Bose–Hubbard model on the tetragonal lattice at filling 2

Each site of the infinite tetragonal lattice (square layers directly above one another) holds any number of bosons, n = b†b. A site has 4 in-plane bonds and 2 interlayer bonds.
H = −Σ_in-plane K_ij − 3 Σ_interlayer K_ij + Σ u_i, with K_ij = b_i†b_j + h.c. and u = 30n(n − 1).
Bound e, the lowest energy per site at mean density ⟨n⟩ = 2.

Bounds and percentage ranges are rounded outwards (lower ends down, upper ends up). Gaps and other percentages come from the printed numbers.

Anderson's bound writes H as a sum of overlapping cluster Hamiltonians h, each at least its lowest level. A chemical potential handles the density: replacing u by v = u − 70n shifts e by −140. Each h conserves N = Σ n, so small N can be diagonalized (levels at or near the minimum are rounded down, to certified floors). For the tail of large N, h is bounded by a sum of one-site floors, since ±K_ij ≤ n_i + n_j.
An in-plane bond has h = −K₁₂ + 0.1(v₁ + v₂). On |2, 2⟩, |3, 1⟩, |4, 0⟩ (symmetrized) it is [−16, −2√3, 0; −2√3, −10, −2; 0, −2, 8]. For N = 0…4 the lowest levels are 0, −8, −14.606, −17.211, −17.61. For whole n the floor is 3n² − 11n ≥ 3n − 16 on each end, so h ≥ 3N − 32, which is at least −17 from N = 5 on.
An interlayer bond has 3 times the h of an in-plane bond.
So e ≥ 140 + 2 × (−17.61) − 52.83 ≥ 51.950.

For the star of bonds around a site, let h be 0.62u − 53.5n at the centre, plus the mean of 0.13u − 9.4n − 2K over its 4 in-plane neighbours, plus the mean of 0.25u − 20n − 3K over its 2 interlayer neighbours. For N = 0…17 the lowest levels are 0, −53.623, −71.141, −82.015, −91.668, −95.643, −98.658, −101.355, −103.817, −106.026, −107.822, −108.842, −109.517, −109.882, −109.8831, −109.196, −108.085, −106.614, and none is below −104.763 from there to N = 21. For whole n the floor is 18.6n² − 77.1n ≥ 3n − 85.8 on the centre, 0.975n² − 3.825n ≥ 3n − 11.7 on each of 4 tips and 3.75n² − 15.25n ≥ 3n − 21.5 on each of 2 tips, so h ≥ 3N − 175.6, which is at least −109.6 from N = 22 on. The stars add up to H with u replaced by u − 82.9n, so e ≥ 165.8 − 109.8831 ≥ 55.916.

Trial states bound e from above. The best Gutzwiller product of one-site states that was found has probabilities P(0), P(1), … ≈ 0.001, 0.114, 0.772, 0.111, 0.002, <0.001, … with |⟨b⟩| = 0.97. From its unrounded amplitudes, on-site energy 67.08709 and hopping −9.34008 give e ≤ 57.748. Products of clusters of 2 sites, holding 1/2 of the interlayer bonds, give 57.469. Those of 4 sites, holding 3/4 of the interlayer bonds, give 57.313.

In the table, a cluster's bonds first have equal weights within a class, each with its share of its ends. Then each u, n and bond gets its own weight. The chemical potential is optimized for every entry. Sectors up to the listed N are certified one by one, on symmetric states, which hold the lowest level by Perron–Frobenius. Gaps from the reweighted bounds to 57.313 are relative to T = 9.33, the size of the hopping energy in the cluster product.
clusters | sites | N ≤ | states in the largest sector | e ≥ (equal) | e ≥ (reweighted) | gap | seconds
bonds | 2, 2 | 24 | 13 | 51.950 | 51.950 | 57% | 0.1
4-rings | 4, 4 | 12 | 119 | 53.933 | 54.503 | 30% | 0.2
stars | 7 | 24 | 24492 | 55.751 | 55.923 | 15% | 19

Once averaged over the lattice's symmetries, a state has the same ⟨n⟩, ⟨u⟩ and ⟨K⟩ throughout each class, and reweighting exploits that. The optimum of the equally weighted stars has these uncertified averages:
part | averages | its best share of the class's u or K
α: 1 site of degree 6 | ⟨n⟩ = 2.00, ⟨u⟩ = 66.32 | 0.63
β: 4 sites of degree 1 | ⟨n⟩ = 2.00, ⟨u⟩ = 63.24 | 0.13
γ: 2 sites of degree 1 | ⟨n⟩ = 2.00, ⟨u⟩ = 65.22 | 0.24
4 in-plane bonds α–β | ⟨K⟩ = 1.59 | 1.00
2 interlayer bonds α–γ | ⟨K⟩ = 2.15 | 1.00
After reweighting, ⟨u⟩ = 65.80 on sites, ⟨K⟩ = 1.77 on in-plane bonds and ⟨K⟩ = 2.11 on interlayer bonds. Leaving the weights of n or of u unoptimized gives 55.801 or 55.751. With all weights free, also making equivalent sites agree on every P(n) up to n = 5 adds nothing visible. At the reweighted optimum (55.923) the 7-site cluster has N = 14, and P(n) ≈ 0.001, 0.093, 0.813, 0.092, 0.001, <0.001, … on a site of degree 6, against 0.001, 0.107, 0.786, 0.104, 0.002, <0.001, … in the cluster product. Thus 55.923 ≤ e ≤ 57.313, and the Gutzwiller bound is too high by 4.6% to 20% of T.

With the hopping scaled by s, using reweighted 4-rings:
s | e ≥ | Gutzwiller e ≤ | its largest |⟨b⟩|
1/4 | 59.671 | 60.000 | 0
1/2 | 58.659 | 60.000 | 0
3/4 | 56.922 | 59.607 | 0.71
5/4 | 51.534 | 55.106 | 1.08
3/2 | 48.168 | 52.024 | 1.14
2 | 40.686 | 45.083 | 1.21
As e is concave in s, the true hopping energy at s = 1 is at least (40.686 − 57.313)/1 = −16.627 and at most (57.313 − 59.671)/0.75 = −3.144.